Testing the textbook uncertainty estimate for a Coulomb-plus-quadratic potential on the half-line

(a) A particle on the half-line x > 0, with ψ(0) = 0, has H = −d²/dx² + V with V = 2x² − 10/x (ħ²/2m = 1). E₀ is its lowest energy. The kinetic energy here is at least (9/4)/⟨x²⟩. Let C be the minimum over s > 0 of F = 9/(4s²) + V(s). Prove or refute the claim E₀ ≥ C.
(b) As in (a), with V = 2x² − 16/x.

Bounds are rounded outwards (lower ones down, upper ones up). Gaps and percentages come from the rounded numbers as printed.

(a) Writing ψ = xf(x) makes f a radial function in 3 dimensions, with ∇²f = f″ + 2f′/x and weight x².

Jensen's inequality would settle it if V were convex in x², but −10/x is concave in it. Here F = 2s² − 10/s + 9/(4s²), and
  s²(F + 43/4) = 2s⁴ + 43s²/4 − 10s + 9/4 = s(s − 1/2)²(2s + 2) + (49/4)(s − 3/7)² ≥ 0
while F(1/2) = 1/2 − 20 + 9 = −21/2 = −10.5. So C is at most that, and at least −43/4 = −10.75.

The state f = e^(−ax) has ⟨xⁿ⁺¹⟩/⟨xⁿ⟩ = (n + 3)/(2a), and kinetic energy a². So ⟨H⟩ = a² + 6/a² − 10a, which has a minimum near a = 5.05, and a = 5 gives E₀ ≤ 25 + 6/25 − 50 = −619/25 = −24.76. That is less than C, so the claim is false.

A valid lower bound. For real W(x), integrating ‖f′ + Wf‖² by parts gives H = A†A + U, with A = d/dx + W and U = V + div W − W², where div W = W′ + 2W/x (it is enough to treat f that vanish near x = 0). As A†A ≥ 0, E₀ ≥ inf U, and a number lies under U if the difference can be written with no negative term. With W = bx + a, U = (2 − b²)x² − 2abx + 3b − a² + (2a − 10)/x, and inf U is largest near a = 5.00 and b = 0.118. For W = x/8 + 5,
  div W = 3/8 + 10/x and W² = x²/64 + 5x/4 + 25
  U = 127x²/64 − 5x/4 − 197/8
  U + 993/40 = 127x²/64 − 5x/4 + 1/5 = (125/64)(x − 8/25)² + x²/32 ≥ 0
so E₀ ≥ −993/40 = −24.825.

So −24.825 ≤ E₀ ≤ −24.760, a gap of 0.25% of the kinetic energy (25.5). Numerically (uncertified) E₀ ≈ −24.7639. On the same scale the lower bound misses it by 0.24%, and the upper by 0.015%. C ≈ −10.7195 lies above the numerical E₀ by 55% of that scale.

(b) Jensen's inequality would settle it if V were convex in x², but −16/x is concave in it. Here F = 2s² − 16/s + 9/(4s²), and
  s²(F + 57/2) = 2s⁴ + 57s²/2 − 16s + 9/4 = (256/9)(s − 9/32)² + 2s⁴ + s²/18 ≥ 0
while F(1/4) = 1/8 − 64 + 36 = −223/8 = −27.875. So C is at most that, and at least −57/2 = −28.5.

The state f = e^(−ax) has ⟨xⁿ⁺¹⟩/⟨xⁿ⟩ = (n + 3)/(2a), and kinetic energy a². So ⟨H⟩ = a² + 6/a² − 16a, which has a minimum near a = 8.01, and a = 8 gives E₀ ≤ 64 + 3/32 − 128 = −2045/32 < −63.9062. That is less than C, so the claim is false.

A valid lower bound. With W = bx + a, U = (2 − b²)x² − 2abx + 3b − a² + (2a − 16)/x, and inf U is largest near a = 8.00 and b = 0.0468. For W = x/20 + 8,
  div W = 3/20 + 16/x and W² = x²/400 + 4x/5 + 64
  U = 799x²/400 − 4x/5 − 1277/20
  U + 959/15 = 799x²/400 − 4x/5 + 1/12 = (48/25)(x − 5/24)² + 31x²/400 ≥ 0
so E₀ ≥ −959/15 > −63.9334.

So −63.9334 ≤ E₀ ≤ −63.9062, a gap of 0.042% of the kinetic energy (64.2). Numerically (uncertified) E₀ ≈ −63.90649. On the same scale the lower bound misses it by 0.042%, and the upper by 0.00045%. C ≈ −28.28711 lies above the numerical E₀ by 55% of that scale.